Choosing operators to bound the splitting between two spin states: 8 electrons in 7 orbitals of ethenethiol with its C1–C2 bond stretched to 2.40 Å

Ethenethiol (C₂H₄S, SMILES C=CS, with its heavy atoms numbered from the left), with its C1–C2 bond stretched from 1.32 to 2.40 Å. Bond lengths in Å: C2–S 1.75; C2–H6 1.08. We keep 8 electrons in 7 localized RHF/6-31G* orbitals, and freeze the other 24. Filled in the mean field: 1 = σ(C2–H6), 2 = σ(C1–C2), 3 = π(C2–S), 4 = p(C1). Empty: 5 = π*(C2–S), 6 = σ*(C1–C2), 7 = σ*(C2–H6).

Let a_p and b_p remove an up and a down electron from orbital p, and E_pq = a_p†a_q + b_p†b_q. Then H = Σ h_pq E_pq + ½ Σ (pq|rs) (E_pq E_rs − δ_qr E_ps) is defined by these rounded integrals, with h_pq = h_qp and (pq|rs) = (qp|rs) = (rs|pq). Any others are set to zero. That can drop small repulsion integrals. With that and the rounding, this H is only a model of the active space. Energies are in millihartree.
h11 = −3179, h22 = −2984, h33 = −2225, h44 = −2011, h55 = −2688, h66 = −2241, h77 = −2243, h12 = −149, h16 = −2, h17 = −299, h26 = 194, h27 = −12, h34 = −84, h35 = −295, h45 = −174, h67 = 3
(11|11) = 714, (11|22) = 402, (11|33) = 264, (11|44) = 194, (11|55) = 460, (11|66) = 246, (11|77) = 647, (22|22) = 587, (22|33) = 261, (22|44) = 291, (22|55) = 469, (22|66) = 386, (22|77) = 411, (33|33) = 432, (33|44) = 155, (33|55) = 316, (33|66) = 179, (33|77) = 257, (44|44) = 495, (44|55) = 236, (44|66) = 476, (44|77) = 194, (55|55) = 514, (55|66) = 293, (55|77) = 446, (66|66) = 589, (66|77) = 248, (77|77) = 642
(12|12) = 17, (15|15) = 37, (17|17) = 156, (24|24) = 11, (25|25) = 55, (26|26) = 80, (27|27) = 28, (35|35) = 58, (45|45) = 36, (46|46) = 28, (56|56) = 11, (57|57) = 25
(11|12) = 21, (11|16) = 20, (11|26) = −83, (11|27) = 41, (11|34) = 21, (11|35) = 80, (11|45) = 61, (22|12) = 17, (22|17) = 97, (22|26) = −93, (22|27) = −17, (22|34) = 19, (22|35) = 82, (22|45) = 44, (33|17) = 35, (33|26) = −38, (33|27) = −11, (33|35) = −49, (33|45) = 36, (44|16) = −17, (44|17) = 23, (44|26) = 72, (44|35) = 28, (44|45) = −73, (55|12) = 20, (55|17) = 105, (55|26) = −91, (55|34) = 21, (55|35) = 80, (55|45) = 63, (66|16) = −21, (66|17) = 42, (66|26) = 74, (66|27) = −10, (66|35) = 41, (66|45) = −54, (77|12) = 14, (77|16) = 18, (77|17) = −15, (77|26) = −86, (77|27) = 31, (77|34) = 20, (77|35) = 77, (77|45) = 58
(12|17) = 16, (12|27) = 16, (13|15) = 12, (15|25) = 26, (15|57) = 27, (17|26) = −31, (17|35) = 26, (17|45) = 17, (17|67) = 10, (23|25) = 18, (24|25) = 17, (24|46) = 11, (25|56) = −21, (25|57) = 18, (26|35) = −22, (26|45) = −41, (27|67) = −11, (34|35) = 11, (35|45) = 12

Let E₁ be the lowest energy of this finite-basis H for 8 electrons with total spin 0 (sector 1), and E₂ that for 8 electrons with total spin 1 (sector 2), in the same orbitals. To bound E₂ − E₁ we need both energies from both sides. ⟨H⟩ is linear in the moments γ_pq = ⟨E_pq⟩ and Γ(pq|rs) = ⟨E_pq E_rs⟩ − δ_qr γ_ps, the spin-free one- and two-electron reduced density matrices (RDMs). As H is real, we can take the state to be real, with γ_pq = γ_qp and Γ(pq|rs) = Γ(rs|pq) = Γ(qp|sr). Minimizing ⟨H⟩ over all values of the moments that meet a chosen set of necessary conditions is a semidefinite program, and gives a lower bound (the variational 2-RDM method, or bootstrap).

Our operators are the excitations E_pq, the triplet excitations M_pq = √6 b_p†a_q, the singlet pairs S_pq = b_q a_p + b_p a_q, the triplet pairs T_pq = √6 a_q a_p, the hole pairs S† and T†, and c_p = √2 a_p and c†. The square roots only clear fractions. Averaging a state over all directions of its spin leaves γ and Γ unchanged, so we always do so, for trial states too. Then γ and Γ determine the averages of our operators' products. Normal ordering gives
⟨E_pq†E_rs⟩ = δ_pr γ_qs + Γ(qp|rs)
⟨M_pq†M_rs⟩ = 3δ_pr γ_qs − Γ(qp|rs) − 2Γ(qs|rp)
⟨S_pq†S_rs⟩ = Γ(pr|qs) + Γ(ps|qr)
⟨T_pq†T_rs⟩ = Γ(pr|qs) − Γ(ps|qr)
For holes, add 2δ_pq w_rs + 2δ_rs w_pq − δ_ps w_rq − δ_rq w_ps to each Γ(pq|rs), where w = δ − γ.

The N-representability conditions that we impose are:
- Sum rules, two for the number of electrons and one for the total spin: in sector 1, Σ γ_pp = 8, Σ_r Γ(pq|rr) = 7γ_pq and Σ_r Γ(pr|rq) = −2γ_pq, and in sector 2, Σ γ_pp = 8, Σ_r Γ(pq|rr) = 7γ_pq and Σ Γ(pq|qp) = −20.
- Box bounds: 0 ≤ γ_pp ≤ 2, 0 ≤ Γ(pp|qq) ≤ 4, and any other γ is within ±1 and Γ within ±2.
- ⟨A†A⟩ ≥ 0 for each single operator A above.
- The square O†O has ⟨O†O⟩ ≥ 0 for every real combination O of the operators in a chosen basis, so that their moment matrix ⟨A†B⟩ is positive semidefinite. It has a block for each type of operator, and the constant 1 counts as type E. Complete blocks give the P (S, T), Q (S†, T†) and G (E, M) conditions.

This H is small enough to diagonalize, so we do that first. To make a trial state for each sector, we take the main kets of its exact lowest state, and optimize and round their amplitudes. Each trial state, which we don't normalize, gives an upper bound. In its kets, pq creates the singlet pair a_p†b_q† + a_q†b_p†, pp creates a_p†b_p†, and a lone p creates a_p†.
ψ₁ = 50|11 22 33 44⟩ + 40|11 22 33 45⟩ + 27|11 26 33 45⟩ − 15|11 22 33 55⟩ + 14|11 26 33 44⟩ + 10|11 25 33 46⟩ − 6|11 26 33 55⟩ + 5|11 22 34 55⟩ − 5|11 33 44 66⟩ − 5|11 33 45 66⟩ − 5|16 22 33 45⟩ − 4|22 33 44 77⟩ + 3|11 33 55 66⟩ − 3|22 33 45 77⟩ − 2|11 22 44 55⟩ + 2|12 33 44 55⟩ + 2|14 22 33 57⟩ − 2|15 22 33 46⟩ − 2|16 22 33 44⟩ + 2|16 22 33 55⟩ − 2|26 33 45 77⟩ + |11 26 34 55⟩ − |11 34 55 66⟩ − |12 33 44 66⟩ − |12 33 45 66⟩ − |15 26 33 47⟩ − |17 22 35 44⟩ + |17 26 33 44⟩ + |17 33 45 66⟩ + |22 33 55 77⟩ − |25 33 46 77⟩ − |26 33 44 77⟩
Its energy is U₁ ≈ −12464.758, and its correlation energy, counted from its first ket, is 107. The orbitals hold 1.97, 1.67, 1.99, 1.30, 0.71, 0.34 and 0.01 electrons, each rounded separately.

ψ₂ = 50|11 22 33 4 5⟩ + 26|11 26 33 4 5⟩ − 6|11 33 45 2 6⟩ − 6|11 33 66 4 5⟩ − 5|16 22 33 4 5⟩ − 4|11 33 44 2 6⟩ − 4|22 33 77 4 5⟩ + 3|11 22 44 3 5⟩ − 3|11 22 55 3 4⟩ + 3|11 25 33 4 6⟩ + 2|11 33 55 2 6⟩ − 2|22 33 57 1 4⟩ − 2|26 33 77 4 5⟩ + |11 36 55 2 4⟩ − |12 33 66 4 5⟩ − |15 26 33 4 7⟩ + |17 33 66 4 5⟩ + |22 33 45 1 6⟩ + |33 45 77 2 6⟩
Its energy is U₂ ≈ −12445.978, and its correlation energy, counted from the determinant of its most occupied natural orbitals, is 70. The orbitals hold 1.97, 1.64, 1.99, 1.01, 1.00, 0.37 and 0.02 electrons. We also solve each sector with complete blocks beforehand, and use those bounds and the exact energies to decide when to stop.

Each sector's gap is its U minus its lower bound, a gain is a rise of that bound, and the window on E₂ − E₁ is the sum of the two gaps. We use one basis for both sectors. We start from 21 operators, and add 27 by a quick search in sector 1 that, after each solve, takes the candidate with the highest estimated gain per operator. That gives this basis:
Block E: 1, E11, E17, E21, E22, E26, E27, E33, E34, E35, E45, E53, E54, E55, E66, E71, E77
Block M: M11, M12, M16, M17, M26, M27, M55, M71, M77
Block S: S11, S17, S77
Block S†: S11†, S12†, S16†, S17†, S22†, S26†, S27†, S35†, S44†, S45†, S55†, S66†, S77†
Block T: T17
Block T†: T17†
Block c: c1, c7
Block c†: c1†, c7†
The bounds are then −12982 and −12974.

At each step we look for single operators or groups of up to three that would rule out either sector's minimizer, and shortlist them by cheap estimates that use the trial states. We try each candidate by solving both sectors again, and keep the one that narrows the window most per operator. Those that we show or work through are picked afterwards: the winner, the best for each sector alone, and a sample that favours the better ones. We give each with the lowest eigenvalue that its block would have at each sector's minimizer. It can gain only where that is negative. Choices are made before rounding, and ties or very near ties are broken arbitrarily. Gains, losses and computed bounds follow from the rounded gaps, so a very small gain or loss shows as zero. Moments, matrix entries, weights and other diagnostics are each rounded from unrounded values, so they can disagree in the last digits, or show as zero when small. Numbers are computed in floating point unless they are called proved. Proved bounds are rounded outwards, and their differences come from the printed numbers. By the minimizer we mean the optimal moments, taken near their analytic centre if they aren't unique.

Step 1. The gaps are 517 and 528. We try 20 candidates, and show 10.
The minimizer in sector 2 has Γ(23|52) = −2 (0.03 in ψ₂; coefficient 36 in ⟨H⟩, counting every term with this moment). For A = S23† and B = S25†,
⟨A†A⟩ = 2 − γ22 − γ33 + Γ(22|33) + Γ(23|32) = 0
⟨A†B⟩ = −γ35 + Γ(22|35) + Γ(23|52) = −2.04, ⟨B†B⟩ = 2 − γ22 − γ55 + Γ(22|55) + Γ(25|52) = 0
So O = A + B has ⟨O†O⟩ = −4.1, against 0.06 in ψ₂.
add | eigenvalue in sector 1 | in sector 2 | gain in sector 1 | in sector 2
E32, E52 | −1.7 | −1.7 | 65 | 65
E61 | −2.6 | −2.6 | 114 | 118
M22, M35, M53 | −8.8 | −7.5 | 141 | 133
M35 | −5.7 | −4.1 | 48 | 49
M44 | −2.9 | −2.9 | 28 | 30
M53 | −4.1 | −2.8 | 43 | 41
M67 | −3.3 | −3.5 | 53 | 53
M76 | −3.8 | −3.5 | 12 | 12
S66 | −2.1 | −2.0 | 5 | 6
S23†, S25† | −2.0 | −2.0 | 68 | 71
We keep E61, which moves an electron from σ(C2–H6) to σ*(C1–C2).

The dual solution is a certificate: it writes ⟨H⟩ as the bound plus nonnegative terms, such as weighted squares. A term's slack is its value in ψ, so the slacks add up to the gap and show where the bound, or ψ, falls short. In a tight certificate, an operator's square can therefore have a large weight only if the operator nearly annihilates ψ. A certificate's split into squares isn't unique, so squares that we quote in different places can come from different splits.

Step 2. The gaps are 403 and 410. We try 22 candidates, and show 8.
The minimizer in sector 1 has Γ(57|57) = −0.89 (0.00 in ψ₁; coefficient 25 in ⟨H⟩), Γ(55|55) = 0 and Γ(77|77) = 0.03. For O = S55 + S77,
⟨O†O⟩ = 2Γ(55|55) + 2Γ(77|77) + 4Γ(57|57) = 0.00 + 0.06 − 3.56 = −3.50, against 0.19 in ψ₁.
add | eigenvalue 1 | eigenvalue 2 | gain 1 | gain 2
E16 | −0.81 | −0.51 | 14 | 11
E32, E52 | −1.7 | −1.7 | 65 | 64
M33 | −1.7 | −0.59 | 19 | 0
M35 | −5.7 | −4.2 | 49 | 49
S22 | −0.91 | −1.2 | 7 | 8
S55 | −1.8 | −1.3 | 11 | 7
S66 | −2.4 | −2.1 | 6 | 6
S23†, S25† | −2.0 | −2.1 | 69 | 70
We keep M35, which moves an electron from π*(C2–S) to π(C2–S) and flips its spin. To see why M35 and M55 go together, note that M35|11 22 55 3 4⟩ = −M55|11 22 33 4 5⟩. These kets have amplitudes −3 and 50 in ψ₂, so they cancel in M35 − 0.06 M55. Its square averages to 0.0068 in ψ₂, against 0.013 for M35 alone. The new certificate in sector 2 has M35 in the square of M35 − 0.52 M11 − 0.05 M55, with weight 12, and its cross terms with M35 supply all of the coefficient 24 of Γ(13|51) in ⟨H⟩.

Step 3. The gaps are 354 and 361. We try 23 candidates, and show 7.
Sector 2. Terms with most slack, taking at most one from each block: 36(2 + Γ(23|52)) has 73; 34(2 + Γ(24|52)) has 67.
The minimizer in sector 2 has Γ(11|67) = −1.62 (0.00 in ψ₂; coefficient 0 in ⟨H⟩), Γ(11|66) = 1.35, Γ(11|77) = 0.00, Γ(16|61) = −0.69, Γ(16|71) = 0.81 and Γ(17|71) = 0.00. For O = S17 + 0.7 S16,
⟨O†O⟩ = [Γ(11|77) + Γ(17|71)] + 0.49[Γ(11|66) + Γ(16|61)] + 1.4[Γ(11|67) + Γ(16|71)] = 0.00 + 0.32 − 1.13 = −0.81, against 0.20 in ψ₂.
add | eigenvalue 1 | eigenvalue 2 | gain 1 | gain 2
E62 | −0.45 | −0.51 | 46 | 47
M22 | −4.1 | −4.2 | 96 | 87
M33 | −1.7 | −0.60 | 20 | 1
M66 | −3.3 | −0.78 | 46 | 13
M67 | −1.1 | −1.5 | 2 | 2
S16 | −0.53 | −0.58 | 5 | 6
S66 | −2.4 | −2.1 | 6 | 6
We keep M22, which flips the spin in σ(C1–C2).

Step 4. The gaps are 257.5 and 274.0. We try 21 candidates, and show 8.
The minimizer in sector 2 has Γ(24|52) = −2 (−0.04 in ψ₂; coefficient 34 in ⟨H⟩), γ22 = 1.34, γ55 = 0.74, Γ(22|22) = 1.09, Γ(22|45) = 0.41, Γ(44|55) = 0.85 and Γ(45|54) = −0.13. For O = M22 − M45,
⟨O†O⟩ = [3γ22 − 3Γ(22|22)] + [3γ55 − 2Γ(44|55) − Γ(45|54)] + 2[Γ(22|45) + 2Γ(24|52)] = 0.75 + 0.65 − 7.18 = −5.78, against 2.8 in ψ₂.
add | eigenvalue 1 | eigenvalue 2 | gain 1 | gain 2
E42, E46 | −1.5 | −1.8 | 34.5 | 39.0
E42, E52 | −1.4 | −1.7 | 46.3 | 56.2
E62 | −0.29 | −0.43 | 30.6 | 36.7
M45 | −3.7 | −3.2 | 53.9 | 50.5
M54 | −2.5 | −2.2 | 34.0 | 32.2
S55 | −1.6 | −1.5 | 5.7 | 8.2
S24†, S25† | −1.9 | −2.0 | 57.0 | 60.4
S24†, S46† | −1.9 | −2.0 | 39.7 | 42.7
We keep M45, which moves an electron from π*(C2–S) to p(C1) and flips its spin.

Step 5. The gaps are 203.6 and 223.5. We try 22 candidates, and show 9.
The minimizer in sector 1 has γ67 = −0.97 (0.00 in ψ₁; coefficient 6 in ⟨H⟩), Γ(66|67) = −0.44 (0.00 in ψ₁; coefficient 0 in ⟨H⟩), γ66 = 0.49, γ77 = 0.03, Γ(66|66) = 0.14 and Γ(67|76) = −0.03. For O = E67 + 0.8 E66,
⟨O†O⟩ = [γ77 + Γ(67|76)] + 0.64[γ66 + Γ(66|66)] + 1.6[γ67 + Γ(66|67)] = 0.00 + 0.40 − 2.26 = −1.86, against 0.25 in ψ₁.
add | eigenvalue 1 | eigenvalue 2 | gain 1 | gain 2
E16 | −0.52 | −0.39 | 7.6 | 5.9
E24, E64 | −1.3 | −1.7 | 29.4 | 39.4
E42, E46 | −1.5 | −1.7 | 34.2 | 37.9
E62 | −0.29 | −0.37 | 33.7 | 36.6
E67 | −2.1 | −2.0 | 4.9 | 5.2
E72 | −0.28 | −0.28 | 11.5 | 9.2
M44 | −2.9 | −2.7 | 32.9 | 40.4
S33† | −0.87 | −0.77 | 12.8 | 11.3
T26, T27 | −2.9 | −2.7 | 7.0 | 6.6
We keep M44, which flips the spin in p(C1).

Step 6. The gaps are 170.7 and 183.1. We try 23 candidates, and show 10.
The minimizer in sector 2 has Γ(22|67) = −1.77 (0.01 in ψ₂; coefficient 0 in ⟨H⟩), Γ(26|72) = 0.92 (0.00 in ψ₂; coefficient 0 in ⟨H⟩), Γ(22|66) = 0.41, Γ(22|77) = 0, Γ(26|62) = 0.24 and Γ(27|72) = 0. For O = T26 + T27,
⟨O†O⟩ = [Γ(22|66) − Γ(26|62)] + [Γ(22|77) − Γ(27|72)] + 2[Γ(22|67) − Γ(26|72)] = 0.17 + 0.00 − 5.38 = −5.21, against 0.17 in ψ₂.
add | eigenvalue 1 | eigenvalue 2 | gain 1 | gain 2
E16 | −0.62 | −0.41 | 6.5 | 5.1
E56, E65 | −0.26 | −0.68 | 1.3 | 8.7
E62 | −0.31 | −0.37 | 32.8 | 32.0
E67 | −1.7 | −2.0 | 3.9 | 4.6
M67, M76 | −3.2 | −2.7 | 13.1 | 10.2
M72 | −1.0 | −0.84 | 13.4 | 9.3
S45 | −1.0 | −0.73 | 5.2 | 2.9
S55 | −2.0 | −1.6 | 9.8 | 7.4
S33† | −0.82 | −0.76 | 12.5 | 11.8
T26, T27 | −2.5 | −2.6 | 5.9 | 5.4
We keep E62, which moves an electron from σ(C1–C2) to σ*(C1–C2).

Step 7. The gaps are 137.9 and 151.1. We try 23 candidates, and show 6.
The minimizer in sector 1 has Γ(34|35) = −0.30 (0.02 in ψ₁; coefficient 22 in ⟨H⟩) and Γ(35|35) = −0.27 (−0.02 in ψ₁; coefficient 58 in ⟨H⟩). For A = S33†, B = S45† and C = S55†,
⟨A†A⟩ = 4 − 4γ33 + 2Γ(33|33) = 0
⟨A†B⟩ = 2Γ(34|35) = −0.60, ⟨B†B⟩ = 2 − γ44 − γ55 + Γ(44|55) + Γ(45|54) = 1.05
⟨A†C⟩ = 2Γ(35|35) = −0.55, ⟨B†C⟩ = −2γ45 + 2Γ(45|55) = −1.15, ⟨C†C⟩ = 4 − 4γ55 + 2Γ(55|55) = 1.50
So O = A + 0.7B + 0.6C has ⟨O†O⟩ = −1.4, against 0.05 in ψ₁.
add | eigenvalue 1 | eigenvalue 2 | gain 1 | gain 2
E57, E75 | −0.67 | −0.49 | 7.0 | 4.9
E72 | −0.21 | −0.15 | 8.8 | 5.7
S22 | −0.32 | −0.23 | 6.5 | 3.4
S55 | −1.7 | −1.5 | 8.2 | 5.6
S33† | −0.79 | −0.75 | 12.5 | 12.3
T16 | −1.6 | −1.4 | 2.3 | 2.2
We keep S33†, which puts a singlet pair into π(C2–S). Since S33† puts an electron into the nearly full π(C2–S), it nearly annihilates ψ₁, and its square averages to only 0.0018 there. The new certificate in sector 1 has S33† in the square of S33† − 0.62 S35† + 0.13 S55† + 0.08 S45†, with weight 78, and its cross terms with S33† supply 42 of the coefficient 58 of Γ(35|35) in ⟨H⟩.

Step 8. The gaps are 125.4 and 138.8. We try 23 candidates, and show 8.
The minimizer in sector 1 has Γ(16|45) = 0.82 (−0.05 in ψ₁; coefficient 0 in ⟨H⟩) and Γ(16|55) = −0.53 (−0.07 in ψ₁; coefficient 0 in ⟨H⟩). For A = E16, B = E55 and C = E54,
⟨A†A⟩ = γ66 + Γ(16|61) = 0.09
⟨A†B⟩ = Γ(16|55) = −0.53, ⟨B†B⟩ = γ55 + Γ(55|55) = 0.77
⟨A†C⟩ = Γ(16|45) = 0.82, ⟨B†C⟩ = γ45 + Γ(45|55) = 0.29, ⟨C†C⟩ = γ44 + Γ(45|54) = 1.89
So O = A + 0.5B − 0.4C has ⟨O†O⟩ = −0.72, against 0.40 in ψ₁.
add | eigenvalue 1 | eigenvalue 2 | gain 1 | gain 2
E12 | −0.24 | −0.21 | 5.0 | 4.4
E16 | −0.92 | −0.69 | 10.7 | 7.4
E57, E75 | −0.68 | −0.45 | 7.3 | 4.2
E76 | −1.3 | −1.2 | 4.5 | 2.8
M72 | −0.49 | −0.39 | 7.4 | 4.7
S22 | −0.33 | −0.27 | 6.6 | 4.2
S44 | −0.24 | −0.26 | 1.8 | 0.9
S66 | −1.3 | −0.73 | 1.7 | 0.7
We keep E16, which moves an electron from σ*(C1–C2) to σ(C2–H6). Since E16 puts an electron into the nearly full σ(C2–H6), it nearly annihilates ψ₁, and its square averages to only 0.021 there. The new certificate in sector 1 has E16 in the square of E16 + 0.54 E22 + 0.35 E77 − 2.22 + …, with weight 24, and its cross terms with E16 supply 17 of the coefficient 36 of Γ(16|77) in ⟨H⟩.

Step 9. The gaps are 114.7 and 131.4. We try 21 candidates, and show 10.
The minimizer in sector 1 has Γ(27|27) = −0.52 (0.00 in ψ₁; coefficient 28 in ⟨H⟩), γ22 = 1.61, γ77 = 0.03 and Γ(27|72) = 0.00. For O = E27 + 0.3 E72,
⟨O†O⟩ = [γ77 + Γ(27|72)] + 0.09[γ22 + Γ(27|72)] + 0.6Γ(27|27) = 0.030 + 0.145 − 0.312 = −0.137, against 0.15 in ψ₁.
add | eigenvalue 1 | eigenvalue 2 | gain 1 | gain 2
E72 | −0.25 | −0.23 | 9.1 | 7.1
E76 | −2.0 | −2.0 | 5.2 | 3.8
M67 | −1.4 | −1.9 | 1.8 | 1.9
S16 | −0.83 | −0.75 | 5.7 | 5.3
S25, S56 | −0.24 | −0.49 | 6.8 | 14.2
S45 | −1.5 | −1.2 | 6.3 | 3.9
S55 | −1.7 | −1.3 | 7.3 | 4.5
S66 | −1.1 | −0.70 | 1.3 | 0.7
S24†, S25† | −0.19 | −0.46 | 5.2 | 13.3
S24†, S46† | −0.30 | −0.39 | 9.5 | 5.9
We keep E72, which moves an electron from σ(C1–C2) to σ*(C2–H6).

Step 10. The gaps are 105.6 and 124.3. We try 22 candidates, and show 5.
Sector 1. The off-diagonal moments that lower the minimizer's energy most, relative to ψ₁, are γ35 = −0.01 (−0.06 in ψ₁; coefficient −590 in ⟨H⟩), Γ(57|57) = −0.89 (0.00 in ψ₁; coefficient 25 in ⟨H⟩), γ45 = 0.45 (0.40 in ψ₁; coefficient −348 in ⟨H⟩) and Γ(45|66) = 0.25 (0.09 in ψ₁; coefficient −108 in ⟨H⟩).
The minimizer in sector 1 has γ67 = −0.98 (0.00 in ψ₁; coefficient 6 in ⟨H⟩), Γ(66|67) = −0.45 (0.00 in ψ₁; coefficient 0 in ⟨H⟩), γ66 = 0.42, γ77 = 0.03, Γ(66|66) = 0.12 and Γ(67|76) = −0.03. For O = E67 + 0.8 E66,
⟨O†O⟩ = [γ77 + Γ(67|76)] + 0.64[γ66 + Γ(66|66)] + 1.6[γ67 + Γ(66|67)] = 0.00 + 0.35 − 2.29 = −1.94, against 0.25 in ψ₁.
add | eigenvalue 1 | eigenvalue 2 | gain 1 | gain 2
E67 | −2.1 | −2.1 | 7.4 | 6.9
S22 | −0.039 | −0.037 | 0.8 | 0.5
S67 | −0.91 | −1.1 | 0.0 | 0.0
S24†, S25†, S46† | −0.37 | −0.58 | 12.5 | 19.2
c6 | −0.78 | −0.69 | 4.2 | 3.6
We keep E67, which moves an electron from σ*(C2–H6) to σ*(C1–C2).

Step 11. The gaps are 98.2 and 117.4. We try 23 candidates, and show 9.
The minimizer in sector 1 has Γ(57|57) = −0.93 (0.00 in ψ₁; coefficient 25 in ⟨H⟩), Γ(55|55) = 0.08 and Γ(77|77) = 0.02. For O = S55 + S77,
⟨O†O⟩ = 2Γ(55|55) + 2Γ(77|77) + 4Γ(57|57) = 0.16 + 0.04 − 3.72 = −3.52, against 0.19 in ψ₁.
add | eigenvalue 1 | eigenvalue 2 | gain 1 | gain 2
M33 | −0.22 | −0.91 | 2.5 | 0.2
M34 | −0.30 | −0.34 | 1.1 | 0.6
M66 | −0.12 | −0.31 | 2.5 | 3.7
S16 | −0.12 | −0.077 | 1.1 | 0.6
S22 | −0.026 | −0.025 | 0.6 | 0.2
S25, S56 | −0.20 | −0.45 | 4.1 | 12.4
S45 | −1.1 | −0.73 | 4.0 | 1.7
S55 | −1.8 | −1.6 | 9.5 | 7.0
S24†, S25† | −0.17 | −0.46 | 4.5 | 13.2
We keep S55, which takes a singlet pair from π*(C2–S). The new certificate in sector 1 has S55 in the square of S77 − 0.15 S17 + 0.12 S11 + 0.1 S55, with weight 47, and its cross terms with S55 supply 18 of the coefficient 25 of Γ(57|57) in ⟨H⟩.

Step 12. The gaps are 88.7 and 110.4. We try 24 candidates, and show 8.
Sector 2. Slack in each block or other part of the certificate, leaving out any that rounds to zero: single operators 21, E 26, M 46, S† 17.
Sector 2. Terms with most slack: the square of M22 − 0.73 M45 − 0.52 M35 + 0.51 M17 + … with weight 13 has 28; the square of S17† + 0.72 S55† + 0.61 S22† + 0.5 S12† + … with weight 18 has 14; the square of E55 + 0.86 E11 + 0.82 E77 − 4.68 + … with weight 197 has 13.
The minimizer in sector 2 has Γ(67|67) = −0.27 (0.00 in ψ₂; coefficient 0 in ⟨H⟩), Γ(27|67) = 0.18 (0.00 in ψ₂; coefficient −22 in ⟨H⟩), γ22 = 1.58, γ26 = 0.51, γ66 = 0.58, γ77 = 0.04, Γ(27|72) = 0.00, Γ(27|76) = −0.01 and Γ(67|76) = 0.04. For O = E67 + 0.5 E76 − 0.3 E72,
⟨O†O⟩ = [γ77 + Γ(67|76)] + 0.25[γ66 + Γ(67|76)] + 0.09[γ22 + Γ(27|72)] + Γ(67|67) − 0.6Γ(27|67) − 0.3[γ26 + Γ(27|76)] = 0.080 + 0.155 + 0.142 − 0.270 − 0.108 − 0.150 = −0.151, against 0.090 in ψ₂.
add | eigenvalue 1 | eigenvalue 2 | gain 1 | gain 2
E12 | −0.12 | −0.11 | 1.7 | 1.5
E42, E52, E56 | −0.28 | −0.64 | 8.6 | 19.4
E76 | −0.36 | −0.27 | 4.0 | 3.5
M54 | −0.31 | −0.36 | 0.1 | 2.6
M56, M64, M65 | −2.4 | −0.83 | 6.6 | 0.5
S16 | −0.12 | −0.11 | 1.2 | 0.8
S66 | −1.6 | −1.3 | 8.4 | 9.5
S24†, S25† | −0.16 | −0.50 | 4.4 | 14.6
We keep S66, which takes a singlet pair from σ*(C1–C2).

Step 13. The gaps are 80.3 and 100.9. We try 23 candidates, and show 8.
The minimizer in sector 1 has Γ(26|54) = −0.21 (0.07 in ψ₁; coefficient −82 in ⟨H⟩) and Γ(24|46) = −0.65 (−0.47 in ψ₁; coefficient 22 in ⟨H⟩). For A = S24†, B = S25† and C = S46†,
⟨A†A⟩ = 2 − γ22 − γ44 + Γ(22|44) + Γ(24|42) = 0.38
⟨A†B⟩ = −γ45 + Γ(22|45) + Γ(24|52) = −0.35, ⟨B†B⟩ = 2 − γ22 − γ55 + Γ(22|55) + Γ(25|52) = 0
⟨A†C⟩ = −γ26 + Γ(24|46) + Γ(26|44) = −0.55, ⟨B†C⟩ = Γ(24|56) + Γ(26|54) = 0.00, ⟨C†C⟩ = 2 − γ44 − γ66 + Γ(44|66) + Γ(46|64) = 0.23
So O = A + 0.9B + 0.9C has ⟨O†O⟩ = −1.1, against 0.08 in ψ₁.
add | eigenvalue 1 | eigenvalue 2 | gain 1 | gain 2
E76 | −0.15 | −0.15 | 3.8 | 4.0
M34 | −0.27 | −0.33 | 0.8 | 0.6
M67 | −0.28 | −0.24 | 0.9 | 1.5
M76 | −0.26 | −0.25 | 1.5 | 2.0
S16 | −0.12 | −0.14 | 1.2 | 1.3
S22, S26 | −0.55 | −0.50 | 7.9 | 7.0
S24†, S25† | −0.21 | −0.51 | 5.9 | 14.6
S24†, S25†, S46† | −0.40 | −0.65 | 13.4 | 20.5
We keep S24†, S25† and S46†. The new certificate in sector 2 has S46† in the square of S24† + 0.56 S46† + 0.1 S25†, with weight 21, and its cross terms with S46† supply 24 of the coefficient 144 of Γ(26|44) in ⟨H⟩.

Step 14. The gaps are 66.9 and 80.4. We try 25 candidates, and show 7.
Sector 2. Terms with most slack: the square of M17 + 0.91 M12 − 0.7 M26 + 0.64 M27 + … with weight 27 has 17; the square of E55 + 0.9 E11 + 0.85 E77 − 4.62 + … with weight 157 has 13; the square of S56 with weight 24 has 8.
The minimizer in sector 1 has Γ(11|67) = −0.18 (0.00 in ψ₁; coefficient 0 in ⟨H⟩), Γ(16|71) = 0.09 (0.00 in ψ₁; coefficient 0 in ⟨H⟩), Γ(11|66) = 0.73, Γ(11|77) = 0.006, Γ(16|61) = −0.33 and Γ(17|71) = 0.006. For O = T17 + 0.2 T16,
⟨O†O⟩ = [Γ(11|77) − Γ(17|71)] + 0.04[Γ(11|66) − Γ(16|61)] + 0.4[Γ(11|67) − Γ(16|71)] = 0.000 + 0.042 − 0.108 = −0.066, against 0.044 in ψ₁.
add | eigenvalue 1 | eigenvalue 2 | gain 1 | gain 2
E52, E56 | 0 | −0.36 | 0.0 | 9.6
E76 | −0.14 | −0.12 | 3.4 | 3.1
M25, M57 | −0.45 | −0.34 | 2.1 | 0.8
M54 | −0.36 | −1.1 | 0.1 | 0.0
M67 | −0.30 | −0.22 | 1.7 | 1.6
T16 | −0.064 | −0.049 | 0.5 | 0.4
T23†, T36† | −0.046 | −0.44 | 0.3 | 0.0
We keep E76, which moves an electron from σ*(C1–C2) to σ*(C2–H6).

Step 15. The gaps are 63.5 and 77.3. We try 25 candidates, and show 9.
The minimizer in sector 1 has Γ(16|62) = 0.00 (−0.10 in ψ₁; coefficient 0 in ⟨H⟩) and Γ(22|22) = 1.42 (1.37 in ψ₁). For A = M12, B = M22 and C = M66,
⟨A†A⟩ = 3γ22 − 2Γ(11|22) − Γ(12|21) = 0.087
⟨A†B⟩ = −3Γ(12|22) = −0.123, ⟨B†B⟩ = 3γ22 − 3Γ(22|22) = 0.744
⟨A†C⟩ = −Γ(12|66) − 2Γ(16|62) = −0.024, ⟨B†C⟩ = −Γ(22|66) − 2Γ(26|62) = −0.773, ⟨C†C⟩ = 3γ66 − 3Γ(66|66) = 1.00
So O = A + 0.8B + 0.6C has ⟨O†O⟩ = −0.045, against 0.15 in ψ₁.
add | eigenvalue 1 | eigenvalue 2 | gain 1 | gain 2
E25, E52, E56 | −0.14 | −0.37 | 2.1 | 11.3
E52, E56 | 0 | −0.32 | 0.0 | 8.7
M25, M57 | −0.35 | −0.29 | 1.5 | 0.8
M66 | −0.11 | −0.18 | 3.3 | 1.8
S22 | −0.11 | −0.14 | 1.6 | 2.2
S25, S56 | 0 | −0.41 | 0.0 | 13.2
S44 | −0.16 | −0.15 | 1.4 | 1.3
S15† | −0.21 | −0.22 | 3.4 | 3.7
T23†, T36† | −0.057 | −0.43 | 0.4 | 0.0
We keep S15†, which puts a singlet pair into σ(C2–H6) and π*(C2–S).

Step 16. The gaps are 60.1 and 73.6. We try 26 candidates, and show 5.
The minimizer in sector 2 has Γ(25|56) = 0.27 (−0.12 in ψ₂; coefficient −42 in ⟨H⟩), Γ(56|65) = −0.51 (−0.04 in ψ₂; coefficient 11 in ⟨H⟩), Γ(22|55) = 0.98 (1.64 in ψ₂), Γ(25|52) = −0.66, Γ(26|55) = 0.28 and Γ(55|66) = 0.51. For O = S56 − 0.8 S25,
⟨O†O⟩ = [Γ(55|66) + Γ(56|65)] + 0.64[Γ(22|55) + Γ(25|52)] − 1.6[Γ(25|56) + Γ(26|55)] = 0.00 + 0.20 − 0.88 = −0.68, against 0.11 in ψ₂.
add | eigenvalue 1 | eigenvalue 2 | gain 1 | gain 2
M33 | −0.21 | −0.75 | 2.4 | 0.0
M62 | −0.26 | −0.20 | 1.6 | 1.1
S16 | −0.019 | −0.026 | 0.1 | 0.1
S25, S56 | 0 | −0.41 | 0.0 | 13.2
T23†, T36† | −0.033 | −0.43 | 0.2 | 0.0
We keep S25 and S56. Note that S56|11 26 33 4 5⟩ = S25|11 22 33 4 5⟩ and S56|11 33 45 2 6⟩ = −S25|11 22 33 4 5⟩. In ψ₂, |11 26 33 4 5⟩, |11 33 45 2 6⟩ and |11 22 33 4 5⟩ have amplitudes 26, −6 and 50, so they cancel in S56 − 0.64 S25. Its square averages to 0.080 in ψ₂, against 0.33 for S56 alone. The new certificate in sector 2 has S25 in the square of S56 − 0.68 S25, with weight 28, and its cross terms with S25 supply −38 of the coefficient −42 of Γ(25|56) in ⟨H⟩.

Step 17. The gaps are 60.1 and 60.4. We try 25 candidates, and show 7.
The minimizer in sector 2 has Γ(56|65) = −0.377 (−0.04 in ψ₂; coefficient 11 in ⟨H⟩), Γ(25|56) = 0.033 (−0.12 in ψ₂; coefficient −42 in ⟨H⟩), γ22 = 1.65, γ26 = 0.420, γ66 = 0.524 and Γ(25|52) = −0.64. For O = E56 − 0.4 E52,
⟨O†O⟩ = [γ66 + Γ(56|65)] + 0.16[γ22 + Γ(25|52)] − 0.8[γ26 + Γ(25|56)] = 0.147 + 0.162 − 0.362 = −0.053, against 0.11 in ψ₂.
add | eigenvalue 1 | eigenvalue 2 | gain 1 | gain 2
E52, E56 | 0 | −0.048 | 0.0 | 0.2
M24, M25, M56 | −0.71 | −0.0045 | 1.3 | 0.0
M25, M56 | −0.31 | 0 | 1.3 | 0.0
M33 | −0.21 | −0.74 | 2.4 | 0.1
M66 | −0.10 | −0.15 | 2.4 | 0.6
S22 | −0.12 | −0.17 | 1.7 | 4.1
S45 | −0.48 | −0.64 | 0.5 | 2.5
We keep S22, which takes a singlet pair from σ(C1–C2). Note that S66|11 33 66 4 5⟩ = S22|11 22 33 4 5⟩. These kets have amplitudes −6 and 50 in ψ₂, so they cancel in S66 + 0.12 S22. Its square averages to 0.0049 in ψ₂, against 0.040 for S66 alone. The new certificate in sector 2 has S22 in the square of S66 + 0.54 S77 + 0.25 S55 + 0.23 S22 + …, with weight 24, and its cross terms with S22 supply 23 of the coefficient 80 of Γ(26|26) in ⟨H⟩.

Step 18. The gaps are 58.4 and 56.3. We try 28 candidates, and show 9.
The minimizer in sector 2 has Γ(25|75) = −0.15 (0.00 in ψ₂; coefficient 36 in ⟨H⟩), Γ(22|77) = 0, Γ(27|72) = 0 and Γ(55|55) = 0.00. For O = S27 + S55,
⟨O†O⟩ = [Γ(22|77) + Γ(27|72)] + 2Γ(55|55) + 4Γ(25|75) = 0.00 + 0.00 − 0.60 = −0.60, against 0.028 in ψ₂.
add | eigenvalue 1 | eigenvalue 2 | gain 1 | gain 2
E25, E57 | −0.15 | −0.12 | 1.6 | 1.2
M62 | −0.23 | −0.16 | 1.3 | 0.7
S16 | −0.035 | −0.052 | 0.3 | 0.6
S26 | −0.39 | −0.25 | 6.3 | 4.7
S27 | −0.29 | −0.30 | 2.4 | 2.8
S67 | −0.038 | −0.073 | 0.3 | 0.5
T16 | −0.0054 | −0.0046 | 0.1 | 0.1
T15†, T23† | −0.20 | −0.18 | 0.2 | 0.1
T23†, T25† | −0.025 | −0.045 | 0.3 | 0.2
We keep S26, which takes a singlet pair from σ(C1–C2) and σ*(C1–C2). Note that S26|11 26 33 45⟩ = S22|11 22 33 45⟩ and S26|11 25 33 46⟩ = −0.5 S22|11 22 33 45⟩. In ψ₁, |11 26 33 45⟩, |11 25 33 46⟩ and |11 22 33 45⟩ have amplitudes 27, 10 and 40, so they cancel in S26 − 0.55 S22. Its square averages to 0.12 in ψ₁, against 0.55 for S26 alone. The new certificate in sector 1 has S26 in the square of S26 − 0.89 S55 + 0.76 S17 − 0.44 S22 + …, with weight 11, and its cross terms with S26 supply −40 of the coefficient −42 of Γ(25|65) in ⟨H⟩.

Step 19. The gaps are 52.1 and 51.6. We try 27 candidates, and show 5.
Sector 2. Off the diagonal, the energy is lowered most by γ26 = 0.42 (0.54 in ψ₂; coefficient 388 in ⟨H⟩), γ45 = 0.14 (0.01 in ψ₂; coefficient −348 in ⟨H⟩), Γ(26|45) = 0.35 (0.00 in ψ₂; coefficient −82 in ⟨H⟩) and Γ(44|45) = 0.19 (0.02 in ψ₂; coefficient −146 in ⟨H⟩).
The minimizer in sector 1 has Γ(11|67) = −0.05 (0.00 in ψ₁; coefficient 0 in ⟨H⟩) and Γ(17|71) = 0.005 (0.000 in ψ₁; coefficient 156 in ⟨H⟩). For A = T17 and B = T16,
⟨A†A⟩ = Γ(11|77) − Γ(17|71) = 0
⟨A†B⟩ = Γ(11|67) − Γ(16|71) = −0.072, ⟨B†B⟩ = Γ(11|66) − Γ(16|61) = 1.07
So O = A + 0.07B has ⟨O†O⟩ = −0.0048, against 0.0092 in ψ₁.
add | eigenvalue 1 | eigenvalue 2 | gain 1 | gain 2
E12 | −0.16 | −0.13 | 1.2 | 1.0
E43 | −0.018 | −0.015 | 0.5 | 0.4
S27 | −0.38 | −0.30 | 3.6 | 2.7
T16 | −0.0048 | −0.0015 | 0.1 | 0.0
T26 | −0.012 | −0.00024 | 0.2 | 0.0
We keep S27, which takes a singlet pair from σ(C1–C2) and σ*(C2–H6).

Step 20. The gaps are 48.5 and 48.9. We try 29 candidates, and show 8.
Sector 1. Slack by part: single operators 3.4, E 17.4, M 11.8, S 4.4, S† 11.4, T 0.1.
Sector 1. Terms with most slack: the square of E55 + 0.9 E77 + 0.87 E11 − 4.99 + … with weight 170 has 6; the square of M17 + 0.55 M11 + 0.55 M27 + 0.41 M12 + … with weight 63 has 6.
Sector 1. Off the diagonal, the energy is lowered most by γ26 = 0.45 (0.50 in ψ₁; coefficient 388 in ⟨H⟩), Γ(26|45) = 0.58 (0.38 in ψ₁; coefficient −82 in ⟨H⟩) and γ35 = −0.031 (−0.056 in ψ₁; coefficient −590 in ⟨H⟩).
The minimizer in sector 1 has Γ(46|46) = −0.16 (0.00 in ψ₁; coefficient 28 in ⟨H⟩), Γ(47|47) = 0.10 (0.00 in ψ₁; coefficient 0 in ⟨H⟩), Γ(45|45) = −0.25 (−0.21 in ψ₁; coefficient 36 in ⟨H⟩), Γ(44|44) = 0.69, Γ(55|55) = 0.08, Γ(56|56) = −0.004, Γ(57|57) = 0.008, Γ(66|66) = 0.07, Γ(67|67) = 0.01 and Γ(77|77) = 0.03. For O = S55 + 0.7 S66 − 0.7 S77 + 0.6 S44,
⟨O†O⟩ = 2Γ(55|55) + 0.98Γ(66|66) + 0.98Γ(77|77) + 0.72Γ(44|44) + 2.8Γ(56|56) − 2.8Γ(57|57) + 2.4Γ(45|45) − 1.96Γ(67|67) + 1.68Γ(46|46) − 1.68Γ(47|47) = 0.75 (diagonal) − 1.09 (cross terms) = −0.34, against 0.17 in ψ₁.
add | eigenvalue 1 | eigenvalue 2 | gain 1 | gain 2
E12 | −0.071 | −0.067 | 1.4 | 0.7
M34, M62, M66 | −0.28 | −0.21 | 2.7 | 0.6
M54 | −0.23 | −0.082 | 0.0 | 0.0
M62 | −0.18 | −0.15 | 0.7 | 0.5
M66 | −0.091 | −0.16 | 1.8 | 0.2
S15 | −0.022 | −0.021 | 0.1 | 0.2
S44 | −0.19 | −0.12 | 2.4 | 0.9
S23† | −0.12 | −0.14 | 1.6 | 1.3
We keep S44, which takes a singlet pair from p(C1). Note that S55|11 22 33 55⟩ = S44|11 22 33 44⟩. These kets have amplitudes −15 and 50 in ψ₁, so they cancel in S55 + 0.3 S44. Its square averages to 0.037 in ψ₁, against 0.17 for S55 alone. The new certificate in sector 1 has S44 in the square of S55 − 0.81 S26 + 0.33 S22 + 0.3 S44 + …, with weight 14, and its cross terms with S44 supply 17 of the coefficient 36 of Γ(45|45) in ⟨H⟩.

Step 21. The gaps are 46.1 and 48.0. We try 25 candidates, and show 6.
The minimizer in sector 2 has Γ(22|55) = 1.23 (1.64 in ψ₂) and Γ(23|52) = −0.08 (0.03 in ψ₂; coefficient 36 in ⟨H⟩). For A = S23†, B = S25† and C = S24†,
⟨A†A⟩ = 2 − γ22 − γ33 + Γ(22|33) + Γ(23|32) = 0
⟨A†B⟩ = −γ35 + Γ(22|35) + Γ(23|52) = −0.09, ⟨B†B⟩ = 2 − γ22 − γ55 + Γ(22|55) + Γ(25|52) = 0.02
⟨A†C⟩ = −γ34 + Γ(22|34) + Γ(23|42) = −0.13, ⟨B†C⟩ = −γ45 + Γ(22|45) + Γ(24|52) = −0.06, ⟨C†C⟩ = 2 − γ22 − γ44 + Γ(22|44) + Γ(24|42) = 0.14
So O = A + 0.7B + 0.6C has ⟨O†O⟩ = −0.27, against 0.078 in ψ₂.
add | eigenvalue 1 | eigenvalue 2 | gain 1 | gain 2
M33 | −0.21 | −0.76 | 1.5 | 0.0
M62 | −0.20 | −0.17 | 0.8 | 0.5
S35 | −0.022 | −0.040 | 0.2 | 0.5
S45 | −0.28 | −0.50 | 0.4 | 1.4
S23† | −0.13 | −0.15 | 1.7 | 1.2
T27† | −0.0025 | −0.0089 | 0.0 | 0.0
We keep S23†, which puts a singlet pair into σ(C1–C2) and π(C2–S). The new certificate in sector 1 has S23† in the square of S23† + 0.52 S25† + …, with weight 29, and its cross terms with S23† supply 30 of the coefficient 36 of Γ(23|52) in ⟨H⟩.

Step 22. The gaps are 44.4 and 46.8. We try 26 candidates, and show 8.
The minimizer in sector 1 has Γ(12|61) = −0.42 (−0.50 in ψ₁; coefficient 0 in ⟨H⟩) and Γ(12|55) = 0.15 (0.05 in ψ₁; coefficient 40 in ⟨H⟩). For A = E12, B = E16, C = E55 and D = E66,
⟨A†A⟩ = γ22 + Γ(12|21) = 0.039
⟨A†B⟩ = γ26 + Γ(12|61) = 0.017, ⟨B†B⟩ = γ66 + Γ(16|61) = 0.089
⟨A†C⟩ = Γ(12|55) = 0.146, ⟨B†C⟩ = Γ(16|55) = −0.062, ⟨C†C⟩ = γ55 + Γ(55|55) = 0.77
⟨A†D⟩ = Γ(12|66) = 0.051, ⟨B†D⟩ = Γ(16|66) = 0.079, ⟨C†D⟩ = Γ(55|66) = 0.431, ⟨D†D⟩ = γ66 + Γ(66|66) = 0.48
So O = A − 0.7B − 0.5C + 0.4D has ⟨O†O⟩ = −0.037, against 0.10 in ψ₁.
add | eigenvalue 1 | eigenvalue 2 | gain 1 | gain 2
E12 | −0.065 | −0.049 | 1.6 | 1.0
E43 | −0.018 | −0.016 | 0.5 | 0.5
M33 | −0.25 | −0.78 | 1.9 | 0.1
M34 | −0.18 | −0.17 | 0.9 | 0.7
M62 | −0.14 | −0.13 | 0.9 | 0.6
S45 | −0.22 | −0.48 | 0.4 | 1.5
T23†, T25† | −0.027 | −0.054 | 0.4 | 0.3
T34†, T45† | −0.0077 | −0.024 | 0.2 | 0.5
We keep E12, which moves an electron from σ(C1–C2) to σ(C2–H6). The new certificate in sector 1 has E12 in the square of E11 + 0.93 E77 + 0.31 E17 − 0.26 E12 − 2.86 + …, with weight 118, and its cross terms with E12 supply −19 of the coefficient −24 of γ27 in ⟨H⟩.

With 25 operators added, the gaps are 42.8 and 45.8. We stop here to keep the program small. Complete blocks would leave 19.32 and 25.16. This is what each of the earlier choices is now worth:
operators | loss in sector 1 if removed | in sector 2
E61 | 3.2 | 3.5
M35 | 52.0 | 52.0
M22 | 3.0 | 2.4
M45 | 1.3 | 0.1
M44 | 1.8 | 0.1
E62 | 28.0 | 29.3
S33† | 11.9 | 10.9
E16 | 13.3 | 8.0
E72 | 1.4 | 1.4
E67 | 1.8 | 1.5
S55 | 31.4 | 24.6
S66 | 1.4 | 5.1
S24†, S25†, S46† | 14.7 | 27.2
E76 | 2.9 | 3.4
S15† | 5.1 | 4.0
S25, S56 | 0.1 | 12.7
S22 | 5.2 | 7.1
S26 | 8.4 | 3.9
S27 | 4.3 | 2.4
S44 | 2.7 | 1.0
S23† | 1.9 | 1.4

The sum-of-squares certificate for the conditions that we chose, rounded to rational numbers and verified in exact arithmetic, proves E₁ ≥ −12507.6. These are some of its main squares:
weight | operator | slack
372 | E77 + 0.97 E11 + 0.52 E55 − 3.86 + … | 3.2
257 | E17 + 0.26 E55 + 0.23 E22 − 0.76 + … | 3.3
73 | E22 − 0.73 E26 + 0.56 E55 − 2.55 + … | 1.6
20 | S46† + S24† − 0.21 S15† | 1.6

The sum-of-squares certificate for the conditions that we chose, rounded to rational numbers and verified in exact arithmetic, proves E₂ ≥ −12491.9. These are some of its main squares:
weight | operator | slack
377 | E77 + 0.99 E11 + 0.56 E55 − 3.99 + … | 3.8
238 | E17 + 0.14 E55 + 0.13 E22 − 0.17 + … | 2.8
74 | E55 + 0.87 E33 + 0.75 E22 − 3.53 + … | 2.8
27 | S56 − 0.72 S25 | 2.4

With the trial states, we have proved −12507.6 ≤ E₁ ≤ −12464.7 and −12491.9 ≤ E₂ ≤ −12445.9, and so −27.2 ≤ E₂ − E₁ ≤ 61.7. That doesn't decide which is lower. This holds for this rounded H, and is not a bound for the real molecule. Our earlier diagonalization gave E₂ − E₁ ≈ 19.4.